Ten pairs in 16 levels of a rectangular box, with a coupling of finite range in energy

A grain has 16 twofold levels at ε₁, …, ε₁₆ = 0, 0.8, 2.3, 4, 5.1, 6, 7.6, 8.4, 8.7, 9.2, 11.4, 12.7, 13.6, 14.5, 14.8, 15. With b_i† creating a pair in level i and n_i = b_i†b_i = 0 or 1, H = Σ 2ε_i n_i − Σ G_ij b_i†b_j, where G_ij = 1.6 for |i − j| ≤ 4 and 0 beyond. Bound the lowest energy E of 20 electrons that are all paired (8,008 states).

Bounds are rounded outwards (lower ones down, upper ones up). Gaps come from the printed numbers.

The best single filling of ten levels gives E ≤ 104.2 − 16 = 88.2. Second-order perturbation theory lowers that by 1.6²/4.4 + 1.6²/5.4 + 1.6²/6 + 1.6²/7 + … (10 terms) ≈ 3.596, to 84.604, which the bounds below show to be over E. ⟨H⟩ is linear in the positive matrix P_ij = ⟨b_i†b_j⟩ of trace 10, and a single pair's energies are ≥ −5.32, 0.42, 2.66, 5.42, 8.23, …, so E ≥ 10·(−5.32) = −53.20. Yang's cap of 10·7/16 = 35/8 on P's eigenvalues gives E ≥ (35/8)·(−5.32) + (35/8)·0.42 + (5/4)·2.66 ≥ −18.12.

Projected BCS gives E ≤ 77.227 and diagonalization gives E ≤ 76.908, a gain of 11.292 on the single filling, and gaps are shares of that. Minimizing ⟨H⟩ under more and more conditions that every state obeys (⪰ 0 marks a Gram matrix) gives lower bounds:
(1) P ⪰ 0, ⟨n_i⟩ ≤ 1 and Σ⟨n_i⟩ = 10 (136 moments, 40 ms): E ≥ −14.541, gap 810%. This optimum has |P(1,2)| = 1.00, above √((1 − ⟨n₁⟩)(1 − ⟨n₂⟩)) = √((1 − 1.00)(1 − 1.00)), which (2) forbids.
(2) Holes, ⟨b_i b_j†⟩ ⪰ 0 (136 moments, 50 ms): E ≥ 60.583, gap 145%.
(3) Positive density matrices for all 120 sets of two levels (256 moments, 0.3 s): E ≥ 60.583, no gain to these digits.
(4) ⟨n_i n_j⟩ ⪰ 0 and Σ_j ⟨n_i n_j⟩ = 10⟨n_i⟩ (256 moments, 0.4 s): E ≥ 74.876, gap 18%. This optimum violates (5), with the eigenvalue −0.049 at k = 9.
(5) The 32 matrices ⟨m b_i†b_j + (1 − m) b_j b_i†⟩ ⪰ 0, with m = n_k or 1 − n_k and i, j ≠ k (256 moments, 0.6 s): E ≥ 74.914, gap 18%.
(6) Both halves of (5) separately, with Σ_(k≠i,j) ⟨n_k b_i†b_j⟩ = 9 P_ij for i ≠ j (1,936 moments, 4 s): E ≥ 75.121, gap 16%.
At (5), dropping (2) gives 74.776, (3) gives 62.728 and (4) gives 71.040.

Some of the moments at some of these optima (uncertified), beside the trial states':
optimum | (1) | (2) | (4) | (6) | projected BCS | diagonalization
⟨n₁⟩ | 1.00 | 0.99 | 1.00 | 1.00 | 1.00 | 1.00
⟨n₇⟩ | 1.00 | 0.50 | 0.71 | 0.72 | 0.79 | 0.78
⟨n₈⟩ | 1.00 | 0.50 | 0.65 | 0.66 | 0.71 | 0.70
⟨n₉⟩ | 0.94 | 0.50 | 0.65 | 0.65 | 0.67 | 0.67
⟨n₁₀⟩ | 0.61 | 0.50 | 0.64 | 0.63 | 0.64 | 0.64
⟨n₁₁⟩ | 0.24 | 0.50 | 0.47 | 0.47 | 0.46 | 0.46
⟨n₁₂⟩ | 0.12 | 0.50 | 0.39 | 0.39 | 0.35 | 0.36
⟨n₁₃⟩ | 0.06 | 0.50 | 0.31 | 0.30 | 0.25 | 0.26
⟨n₁₄⟩ | 0.02 | 0.50 | 0.23 | 0.23 | 0.17 | 0.17
⟨n₁₆⟩ | 0.004 | 0.32 | 0.12 | 0.12 | 0.07 | 0.08
P(10,1) | 0.78 | 0.06 | 0.02 | 0.03 | 0.02 | 0.02
P(10,9) | 0.76 | 0.50 | 0.27 | 0.26 | 0.25 | 0.25
P(10,11) | 0.38 | 0.50 | 0.27 | 0.28 | 0.28 | 0.27
P(10,12) | 0.27 | 0.50 | 0.25 | 0.27 | 0.27 | 0.26
P(10,16) | 0.05 | 0.40 | 0.13 | 0.13 | 0.14 | 0.14
P's top eigenvalue | 10.00 | 5.72 | 2.70 | 2.74 | 2.61 | 2.60

So E is 75.121 to 76.908, with the lower bound from step (6), whose own certificate isn't printed. Other sectors are bounded by separate runs of step (6) and of the trial states. With levels 10 and 11 blocked by single electrons (energy 9.2 + 11.4) and nine pairs in the rest, the total is 88.862 to 89.470. Breaking that pair changes the energy by 11.954 to 14.349, against 2.2 without interaction. With levels 9 and 11 blocked by single electrons (energy 8.7 + 11.4) and nine pairs in the rest, the total is 88.942 to 89.460. Breaking that pair changes the energy by 12.034 to 14.339, against 2.7 without interaction.